Glauber dynamics of the Ising model with mixed couplings on the breathing kagome lattice

Every site of the breathing kagome lattice (each site has 2 up-triangle bonds and 2 down-triangle bonds) has a spin + or −. A configuration's weight has a factor 5/2 per up-triangle bond with equal spins and 4/5 per down-triangle bond with equal spins. At rate 1 each site is redrawn given the rest. Bound the generator's least nonzero decay rate Δ, for all large periodic systems whose sides are multiples of 6 cells.

All bounds and ranges are rounded outwards (lower limits down, upper ones up). The percentage width comes from the printed bounds.

Dobrushin's bound. A one-site difference between two coupled copies heals at rate 1. It spreads to a neighbour no faster than its influence, the total variation by which it changes that neighbour's law. So Δ ≥ 1 − Σ influence. Throughout, outside neighbours are treated as independent, even if shared or adjacent, which only adds cases. A site's law, as one neighbour (the partner) changes, with one row for each value of its odds:
other neighbours | odds +:− without the partner | P(+) if the partner is +, − | influence (decimals rounded up)
up-triangle bond:
up-triangle +, down-triangle ++ | 8:5 | 4/5, 16/41 | 84/205
up-triangle +, down-triangle +− | 5:2 | 25/29, 1/2 | 21/58
up-triangle +, down-triangle −− | 125:32 | 625/689, 25/41 | 0.2974
up-triangle −, down-triangle ++ | 32:125 | 16/41, 64/689 | 0.2974
up-triangle −, down-triangle +− | 2:5 | 1/2, 4/29 | 21/58
up-triangle −, down-triangle −− | 5:8 | 25/41, 1/5 | 84/205
down-triangle bond:
up-triangle ++, down-triangle + | 5:1 | 4/5, 25/29 | 9/145
up-triangle ++, down-triangle − | 125:16 | 25/29, 625/689 | 900/19981
up-triangle +−, down-triangle + | 4:5 | 16/41, 1/2 | 9/82
up-triangle +−, down-triangle − | 5:4 | 1/2, 25/41 | 9/82
up-triangle −−, down-triangle + | 16:125 | 64/689, 4/29 | 900/19981
up-triangle −−, down-triangle − | 1:5 | 4/29, 1/5 | 9/145
Here 1 − (2·84/205 + 2·9/82) is −8/205, so it fails.

Pairs. Minus the generator is a sum H of projectors hₓ = 1 − (conditional average over site x), which commute unless adjacent, so H² ≥ H + Σ{h,h′} over bonds. Also {h,h′} ≥ −c(h + h′), with c the two sites' maximal correlation given the rest. The largest distinct values:
bond | their odds without each other | joint weights | c²
up-triangle | 8:5, 8:5 | [[64,16], [16,25]] | 1344²/(80·41·80·41) = 7056/42025
down-triangle | 4:5, 4:5 | [[16,25], [25,25]] | 225²/(41·50·41·50) = 81/6724
So the largest c on each bond equals the largest influence, and this gains nothing on Dobrushin.

The coefficient of h may depend on the other sites, which h leaves alone. An exact check shows {h,h′} + ah + a′h′ ≥ 0 with these a, listed by the site's odds without its partner, for partner +, −:
down-triangle bond: 5:1 → 0.062, 0.068; 125:16 → 0.046, 0.045; 5:4 → 0.111, 0.11; 16:125 → 0.045, 0.046; 4:5 → 0.11, 0.111; 1:5 → 0.068, 0.062
up-triangle bond: 8:5 → 0.4, 0.424; 125:32 → 0.416, 0.28; 32:125 → 0.28, 0.416; 5:2 → 0.405, 0.351; 5:8 → 0.424, 0.4; 2:5 → 0.351, 0.405
Over its bonds, a site's a add up, for example, to 2·0.062 + 2·0.4 = 0.924 amid up-triangle ++, down-triangle ++; 0.068 + 0.046 + 2·0.405 = 0.924 amid up-triangle ++, down-triangle +−; 2·0.11 + 0.424 + 0.28 = 0.924 amid up-triangle +−, down-triangle ++; 0.111 + 0.111 + 0.351 + 0.351 = 0.924 amid up-triangle +−, down-triangle +−; 2·0.11 + 0.28 + 0.424 = 0.924 amid up-triangle +−, down-triangle −−; 0.046 + 0.068 + 2·0.405 = 0.924 amid up-triangle −−, down-triangle +−; 2·0.062 + 2·0.4 = 0.924 amid up-triangle −−, down-triangle −−. The largest possible sum is 0.924, so Δ ≥ 0.076.

Clusters. A semidefinite program shares the products in H² among the bonds and the connected sets of k sites, so that each set's Σb{h,h′} + Σah is ≥ 0 for every boundary. Then Δ ≥ 1 − Σa, summed over the sets that contain a site.
k | shapes | boundary cases | Δ ≥ (each a constant) | Δ ≥ (each a depends on the neighbours) | unknowns in the latter | seconds
2 | 2 | 42 | fails (≈ −0.039) | 0.0786 | 24 | 0.04
3 | 3 | 206 | 0.166 | 0.205 | 87 | 0.3
4 | 4 | 786 | 0.173 | 0.208 | 168 | 8
Without the positive products of non-neighbours, k = 4 gives 0.206.

Upper bound. Δ ≤ ⟨H²⟩/⟨H⟩ for any test function. Take Σεₓuₓ, with u = 1, −1 on +, − and ε having phases in multiples of π/3 whose differences have mean cosine 1 on up-triangle bonds and −1/2 on down-triangle bonds (averaging over the pattern's symmetric images gives every such bond that mean). With dₓ = hₓuₓ, the ratio is 1 + 2Σ_bonds Re(ε*ε′)⟨dd′⟩/Σ_sites |ε|²⟨d²⟩. Each average lies between its extremes over all boundary conditions of a surrounding patch:
patch | ⟨d²⟩ | ⟨dd′⟩ up-triangle | ⟨dd′⟩ down-triangle | Δ ≤
7 sites (0.01 s) | 0.538 to 0.603 | −0.215 to −0.187 | 0.0348 to 0.0397 | 0.323
10 sites (0.01 s) | 0.548 to 0.598 | −0.212 to −0.191 | 0.0351 to 0.0396 | 0.303
14 sites (0.02 s) | 0.57 to 0.585 | −0.211 to −0.199 | 0.036 to 0.0391 | 0.259
20 sites (0.7 s) | 0.576 to 0.583 | −0.209 to −0.205 | 0.0374 to 0.0382 | 0.233
Per cell, the last is 1 + (−6·0.205 − 3·0.0374)/(3·0.583). So 0.208 ≤ Δ ≤ 0.233, a width of 11% of the upper bound.